Critical couplings of the finite-range well r²(1 − r)², from Birman–Schwinger traces

In the continuum in three dimensions, H = −∇² − g v(r) (ħ = 1, mass ½), with v(r) = r²(1 − r)² for r < 1 and v = 0 beyond. Bound states with ℓ = 0 appear at couplings g₁ < g₂ < …. Bound the first two from the sums Tₙ = Σⱼ gⱼ⁻ⁿ, then repeat for ℓ = 1 and for ℓ = 2.

Bounds are rounded outwards (lower ones down, upper ones up). Percentages come from the printed numbers.

At zero energy the radial function is f, with f″ + 2f′/r = −g v f and f(0) = 1. It joins 1/r at r = 1 when the Jost function D(g) = f(1) + f′(1) vanishes. In f = Σ(−g)ⁿfₙ, with f₀ = 1, the step from v fₙ to fₙ₊₁ turns r^p into r^(p+2)/((p + 2)(p + 3)). With D = Σ(−g)ⁿdₙ, so that dₙ₊₁ = ∫₀¹ r v fₙ dr:

v f₀ = r² − 2r³ + r⁴
f₁ = r⁴/20 − r⁵/15 + r⁶/42
d₁ = 1/4 − 2/5 + 1/6 = 1/60 ≈ 0.01666667
v f₁ = r⁶/20 − r⁷/6 + 29r⁸/140 − 4r⁹/35 + r¹⁰/42
f₂ = r⁸/1440 − r⁹/540 + 29r¹⁰/15400 − r¹¹/1155 + r¹²/6552
d₂ = 1/160 − 1/54 + 29/1400 − 4/385 + 1/504 = 67/1663200 ≈ 0.00004028379
d₃ = 1961/51459408000, d₄ ≈ 1.915604×10⁻¹¹

Decimals are shown rounded, and later steps use unrounded values. D is the determinant Π(1 − g/gⱼ) of a positive kernel, so T₁ = d₁, T₂ = d₁T₁ − 2d₂, and so on by Newton's identities:

T₂ = 1/3600 − 67/831600 = 41/207900 ≈ 0.0001972102
T₃ = 41/12474000 − 67/99792000 + 1961/17153136000 = 1951/714714000 ≈ 2.729763×10⁻⁶
T₄ ≈ 4.549605×10⁻⁸ − 7.944374×10⁻⁹ + 6.351284×10⁻¹⁰ − 7.662418×10⁻¹¹ ≈ 3.811018×10⁻⁸

Positivity means Tₙ^(−1/n) < g₁ < Tₙ₋₁/Tₙ. By Bonferroni's inequalities, the first zero of D cut off at order n is a lower bound for odd n and an upper one for even n. A validated node count gives 71.572808 < g₁ < 71.572809, and brackets give each printed bound's relative error, from the middle of that interval.

n | Tₙ^(−1/n) | Tₙ₋₁/Tₙ | zero at order n
1 | 60.0 (16%) | none | 60.0 (16%)
2 | 71.20 (0.52%) | 84.6 (18%) | 72.9 (1.9%)
3 | 71.552 (0.029%) | 72.25 (0.95%) | 71.530 (0.060%)
4 | 71.5714 (0.0020%) | 71.629 (0.079%) | 71.57378 (0.0014%)

Four traces also define a 2×2 Ritz problem, (T₁ − gT₂)(T₃ − gT₄) = (T₂ − gT₃)², or g² − 1510.423g + 103014.1 = 0. Its roots G₁ ≈ 71.596 and G₂ ≈ 1438.8 give g₁ ≤ 71.596, 2.4 times closer than T₃/T₄, and g₂ ≤ 1439. Taking G₂⁻⁴ ≈ 2.33×10⁻¹³ out of T₄ raises that trace's bound from 71.57143 to g₁ ≥ 71.57154, which removes 8.0% of its error. Taking G₁⁻² ≈ 0.00019508 out of T₂ gives g₂ ≥ 685, which is 11% below the node count's g₂ ≈ 768.15.

For ℓ = 1, the divisor is (p + 2)(p + 5) and D = f(1) + f′(1)/3:
v f₀ = r² − 2r³ + r⁴
f₁ = r⁴/28 − r⁵/20 + r⁶/54
d₁ = 1/12 − 2/15 + 1/18 = 1/180 ≈ 0.005555556
v f₁ = r⁶/28 − 17r⁷/140 + 583r⁸/3780 − 47r⁹/540 + r¹⁰/54
f₂ = r⁸/2464 − 17r⁹/15120 + 583r¹⁰/491400 − 47r¹¹/83160 + r¹²/9720
d₂ = 1/672 − 17/3780 + 583/113400 − 47/17820 + 1/1944 = 131/14968800 ≈ 8.751537×10⁻⁶
d₃ ≈ 6.378194×10⁻⁹, d₄ ≈ 2.663869×10⁻¹²
T₂ = 1/32400 − 131/7484400 = 1/74844 ≈ 0.00001336112
T₃ = 1/13471920 − 131/2694384000 + 79757/4168212048000 = 373/8336424096 ≈ 4.474341×10⁻⁸
T₄ ≈ 2.485745×10⁻¹⁰ − 1.169304×10⁻¹⁰ + 3.543441×10⁻¹¹ − 1.065548×10⁻¹¹ ≈ 1.564230×10⁻¹⁰
Then g² − 3081.217g + 795938.0 = 0, so 282.77 ≤ g₁ ≤ 284.7 and, from T₂, 992 ≤ g₂ ≤ 2797.

For ℓ = 2, the divisor is (p + 2)(p + 7) and D = f(1) + f′(1)/5:
v f₀ = r² − 2r³ + r⁴
f₁ = r⁴/36 − r⁵/25 + r⁶/66
d₁ = 1/20 − 2/25 + 1/30 = 1/300 ≈ 0.003333333
v f₁ = r⁶/36 − 43r⁷/450 + 1217r⁸/9900 − 58r⁹/825 + r¹⁰/66
f₂ = r⁸/3744 − 43r⁹/56700 + 1217r¹⁰/1485000 − 29r¹¹/72600 + r¹²/13464
d₂ = 1/1440 − 43/20250 + 1217/495000 − 58/45375 + 1/3960 = 757/196020000 ≈ 3.861851×10⁻⁶
d₃ ≈ 2.269992×10⁻⁹, d₄ ≈ 8.051140×10⁻¹³
T₂ = 1/90000 − 757/98010000 = 83/24502500 ≈ 3.387409×10⁻⁶
T₃ = 83/7350750000 − 757/58806000000 + 319467457/46911682818000000 ≈ 5.228505×10⁻⁹
T₄ ≈ 1.742835×10⁻¹¹ − 1.308167×10⁻¹¹ + 7.566641×10⁻¹² − 3.220456×10⁻¹² ≈ 8.692865×10⁻¹²
Then g² − 5341.386g + 2823011 = 0, so 582.4 ≤ g₁ ≤ 595 and, from T₂, 1335 ≤ g₂ ≤ 4747.

In these two cases node counts give g₁ ≈ 282.98 and 584.32, and g₂ ≈ 1212.8 and 1744.8, so g₂/g₁ goes from 10.7 to 4.29 and 2.99. Bargmann's 1/T₁ now falls short of g₁ by 36% and 49%, and T₂^(−1/2) by 3.3% and 7.0%. Since 595 < 685, the first ℓ = 2 level binds before the second ℓ = 0 level.